Stretching zero-point energy of chloroallene

Consider the 6 bonds of chloroallene (SMILES C=C=CCl), leaving out all other motion: 1 is C–Cl (1.754 Å, a = 1.78 Å⁻¹); 2 is C–C (1.308 Å, a = 1.88 Å⁻¹); 3 is C–C (1.309 Å, a = 1.86 Å⁻¹); 4 is C–H (1.093 Å, a = 1.94 Å⁻¹); 5 and 6 are C–H (1.097 Å, a = 1.93 Å⁻¹). With Δrᵢ a bond's extension and aᵢ its Morse parameter, let xᵢ = aᵢΔrᵢ ∈ ℝ, pᵢ = −i∂/∂xᵢ and yᵢ = 1 − exp(−xᵢ). Wilson's kinetic matrix and B3LYP/def2-SVP force constants, rounded and without couplings under 0.4%, give symmetric matrices g and f. In cm⁻¹, H = p·gp + y·fy, with

p·gp = 5.98p₁² + 9.93p₂² + 9.72p₃² + 68.2p₄² + 67.5(p₅² + p₆²) − 5.2p₁p₂ − 3.9p₁p₄ − 9.8p₂p₃ − 5.6p₂p₄ − 5.3(p₃p₅ + p₃p₆) − 4.8p₅p₆,
y·fy = 28000y₁² + 76200y₂² + 78000y₃² + 37500y₄² + 37100(y₅² + y₆²) + 8200y₁y₂ − 890y₁y₃ + 1500y₁y₄ + 4200y₂y₃ + 1600y₂y₄ − 680(y₂y₅ + y₂y₆) − 570y₃y₄ + 2000(y₃y₅ + y₃y₆) + 410y₅y₆.

Bound its lowest eigenvalue E. All claims are about this model, not about experiment.

Bounds, including any figure marked "at least", are rounded outwards (lower ones down, upper ones up); within lower bounds, ε and d·η/2 are rounded up, and the bonds' energies down. The percentages below come from the printed numbers.

Uncoupled, each bond would be a Morse oscillator with energy √(gᵢᵢfᵢᵢ) − gᵢᵢ/4, in all 407.699 + 867.383 + 868.294 + 1582.169 + 2·1565.607 = 6856.759. Since |2gᵢⱼpᵢpⱼ| ≤ ε(gᵢᵢpᵢ² + gⱼⱼpⱼ²) for ε = |gᵢⱼ|/√(gᵢᵢgⱼⱼ), and likewise for f, paying for the cross terms leaves the shares (0.565, 0.055, 0.293, 0.795, 0.86, 0.86) of the gᵢᵢ and (0.877, 0.854, 0.918, 0.955, 0.968, 0.968) of the fᵢᵢ. So E ≥ 287.19 + 188.38 + 450.86 + 1379.9 + 2·1429.34 = 5165.01, and with one quantum in bond 2 the next level is at least 5540.96.

Completing a square with any vector field F(x) gives p·gp ≥ div F − F·g⁻¹F. Take F = N(y − η) for a matrix N with diagonal d, so that div F = Σdᵢ(1 − yᵢ), and put η = f⁻¹d/2. What remains is a quadratic form, and

E ≥ tr N − d·η/2 whenever f − Nᵀg⁻¹N ⪰ 0.

For N = diag(249.6, 422.6, 466.5, 1460.4, 1476.5, 1476.5) that matrix has the pivots 15400, 45900, 38600, 2960, 2850, 3.11, and E ≥ 5552.1 − 44.86. The choice N = √(gf) makes the matrix vanish. Its trace is half the sum of the harmonic frequencies 725.7, 1253.6, 2081.3, 3122.7, 3201.9, 3211.8, which before their rounding is at least 6798.53. It has d = (386.36, 823.57, 830.55, 1597.00, 1580.53, 1580.53) and η = (0.00569, 0.00493, 0.00476, 0.0211, 0.0211, 0.0211), whose unrounded values give d·η/2 ≤ 55.32.

From above, take the product of exp(−bᵢ(1 − mᵢ)xᵢ + bᵢyᵢ), with b = (68.43, 87.6, 89.58, 23.45, 23.44, 23.44) and means ⟨y⟩ = m = (0.00606, 0.00521, 0.00501, 0.0211, 0.0211, 0.0211). Its energy is 3400.80 (kinetic) + 3401.27 (variances) + 55.89 (m·fm). Ritz's method multiplies it by polynomials in y. Each distance below is to the best opposite bound, 6743.21 or 6743.53, relative to the anharmonic correction 55.32.

method | bound | distance | time
N diagonal | ≥ 5507.24 | 2230% | 30 ms
N on bonds that meet (20 entries) | ≥ 6687.6 | 101% | 40 ms
N full (36 entries) | ≥ 6743.21 | 0.58% | 10 ms
degree 0 (1 function) | ≤ 6858.0 | 208% | 40 ms
degree 2 (28 functions) | ≤ 6753.2 | 18% | 50 ms
degree 4 (210 functions) | ≤ 6744.5 | 2.3% | 60 ms
degree 6 (924 functions) | ≤ 6743.61 | 0.72% | 70 ms
degree 8 (3003 functions) | ≤ 6743.53 | 0.58% | 100 ms

Temple's inequality cannot start, since 5540.96 is 1200 below the trial energy. So 6743.21 ≤ E ≤ 6743.53 for chloroallene, and the uncoupled value is too high by at least 110.

Forcing some entries of N to zero, and maximizing its trace again, shows what the 5 kinds of pair with the largest |NᵢⱼNⱼᵢ| are worth; the loss is the fall in the lower bound. Couplings are relative to the geometric mean of the diagonal, and the correlation of the y's is the Ritz state's.

pairs | bonds | in g | in f | correlation | loss
(2,3) | C–C, C–C | −0.499 | 0.027 | −0.285 | 420
(1,2) | C–Cl, C–C | −0.337 | 0.089 | −0.219 | 160
(2,4) | C–C, C–H | −0.108 | 0.015 | −0.060 | 71
(3,5) (3,6) | C–C, C–H | −0.103 | 0.019 | −0.061 | 110
(1,3) | C–Cl, C–C | 0 | −0.010 | −0.023 | 41

For other masses, recalculate the full N, and the Ritz value at degree 8 with b and m adapted to the new g. A deuteron on bond 4 makes g₄₄ = 36.75 and 6320.03 ≤ E ≤ 6320.36. A deuteron on bond 5 makes g₅₅ = 36.37 and 6326.90 ≤ E ≤ 6327.23. In this model deuterium therefore prefers bond 4 (C–H), by at least 6.5 cm⁻¹.

Gaps and ratios use the printed bounds unless stated. Intermediate decimals and uncertified values are each rounded from full precision. The final lower bound is that of the full N, kept to eight decimals.